Seven quantum particles joined as a network of 12 bonds: bounds from springs

Seven distinguishable particles of mass 1, except that number 4 has mass 2, move in the one-dimensional continuum at zero total momentum. They are bonded along 12, 13, 14, 23, 25, 26, 27, 35, 36, 37, 46, 57, and H = Σpᵢ²/2mᵢ + Σ_bonds v(r), with ħ = 1. Bound the ground-state energy E for v = ln r and v = r⁶.

Bounds are rounded outwards (lower ones down, upper ones up), and the constants in their formulas in the safe direction; error margins can move even an exact value by one in its last digit. Percentages come from the printed numbers.

If the kinetic energy is at least Σap², with each p conjugate to its bond, then E is at least the sum of the lowest levels e(a) of ap² + v. The naive split divides each particle's 1/2m equally among its bonds. Any springs kr²/2 on the bonds give a split that wastes nothing: if their ground state has ⟨r²⟩ = (1/2)D on a bond, then a = kD²/2 and p = Σₗ⟨rₗ·r⟩pₗ/⟨r²⟩ (optimized Hall–Post). In the tables D, a and e are rounded down in turn, and sums count each bond of a row. For k = 1 the normal modes' z = ω² solve (z − 3)(z − 4)(z − 6)(z³ − 10z² + 26z − 16) = 0, and are 0.897, 2.85, 3, 4, 6, 6.25, so Σω = ΣD ≈ 11.32.
bonds | naive a | D | a
12, 13, 26, 36 | 1/6 + 1/10 = 4/15 | 0.96106 | 0.46181
14, 46 | 1/6 + 1/8 = 7/24 | 0.95751 | 0.45841
23 | 1/10 + 1/10 = 1/5 | 0.81649 | 0.33332
25, 27, 35, 37 | 1/10 + 1/6 = 4/15 | 0.93551 | 0.43758
57 | 1/6 + 1/6 = 1/3 | 0.99999 | 0.49999

For v = ln r, scaling gives e(a) ≥ −0.529838 + (ln a)/2. The best springs obey k ∝ 1/D, solved by iteration (0.06 s) and rounded.
bond | naive e | e at k = 1 | tuned k | D | a | e
12 (×4) | −1.1908 | −0.9162 | 0.82 | 1.05188 | 0.45364 | −0.9251
14 (×2) | −1.1460 | −0.9199 | 0.82 | 1.05735 | 0.45837 | −0.9199
23 | −1.3346 | −1.0792 | 1 | 0.86548 | 0.37452 | −1.0209
25 (×4) | −1.1908 | −0.9431 | 0.85 | 1.01583 | 0.43856 | −0.9420
57 | −1.0792 | −0.8765 | 0.78 | 1.10769 | 0.47852 | −0.8984
Summing over bonds gives E ≥ −14.2322 (naive), −11.2327 (k = 1) and −11.2275 (tuned k). Parabolas α + 5.36 kr²/2 that touch v lie above it, so envelope theory gives Σα + (1/2)Σω ≤ −15.0291 + 5.1838 × √5.36, and E ≤ −3.0277. A Gaussian with variances sD has ⟨H⟩ ≤ 1.2960/s + 6 ln s − 7.4549, so E ≤ −10.6497 at s = 0.216. Write it as exp(−ρ²/4s). Any function of this hyperradius ρ sees at most −0.86400∇² + 12 ln ρ − 17.150 in 6 dimensions, the operator that reproduces those terms, so E ≤ −10.8040.
Thus −11.2275 ≤ E ≤ −10.8040. Relative to ⟨T⟩ = 6, the three splits fall short by 57%, 7.1% and 7.1%, and the envelope misses by 130%. Tuning the springs closes 1% of the gap left at k = 1.

For v = r⁶, scaling gives e(a) ≥ 1.1448 a^(3/4). The best springs obey k ∝ D², solved by iteration (0.06 s) and rounded.
bond | naive e | e at k = 1 | tuned k | D | a | e
12 (×4) | 0.4248 | 0.64132 | 0.95 | 0.99689 | 0.47205 | 0.65195
14 (×2) | 0.4543 | 0.63777 | 0.94 | 0.98641 | 0.45731 | 0.63663
23 | 0.3423 | 0.50219 | 0.74 | 0.87705 | 0.28461 | 0.44608
25 (×4) | 0.4248 | 0.61591 | 0.91 | 0.97927 | 0.43633 | 0.61459
57 | 0.5022 | 0.68069 | 1 | 1.02328 | 0.52355 | 0.70460
Summing over bonds gives E ≥ 5.1515 (naive), 7.48734 (k = 1) and 7.49010 (tuned k). Parabolas α + 1.25 kr²/2 that touch v lie below it, so envelope theory gives Σα + (1/2)Σω ≥ −2.0227 + 5.4397 × √1.25, and E ≥ 4.0590. A Gaussian with variances sD has ⟨H⟩ ≤ 1.3600/s + 170.78 s³, so E ≤ 7.9889 at s = 0.227. Functions of its hyperradius see at most −0.90667∇² + 0.35580 ρ⁶ in 6 dimensions, so E ≤ 7.7660.
Thus 7.49010 ≤ E ≤ 7.7660. Relative to the best upper bound, the three splits fall short by 34%, 3.6% and 3.6%, and the envelope misses by 48%. Tuning the springs closes under 1% of the gap left at k = 1.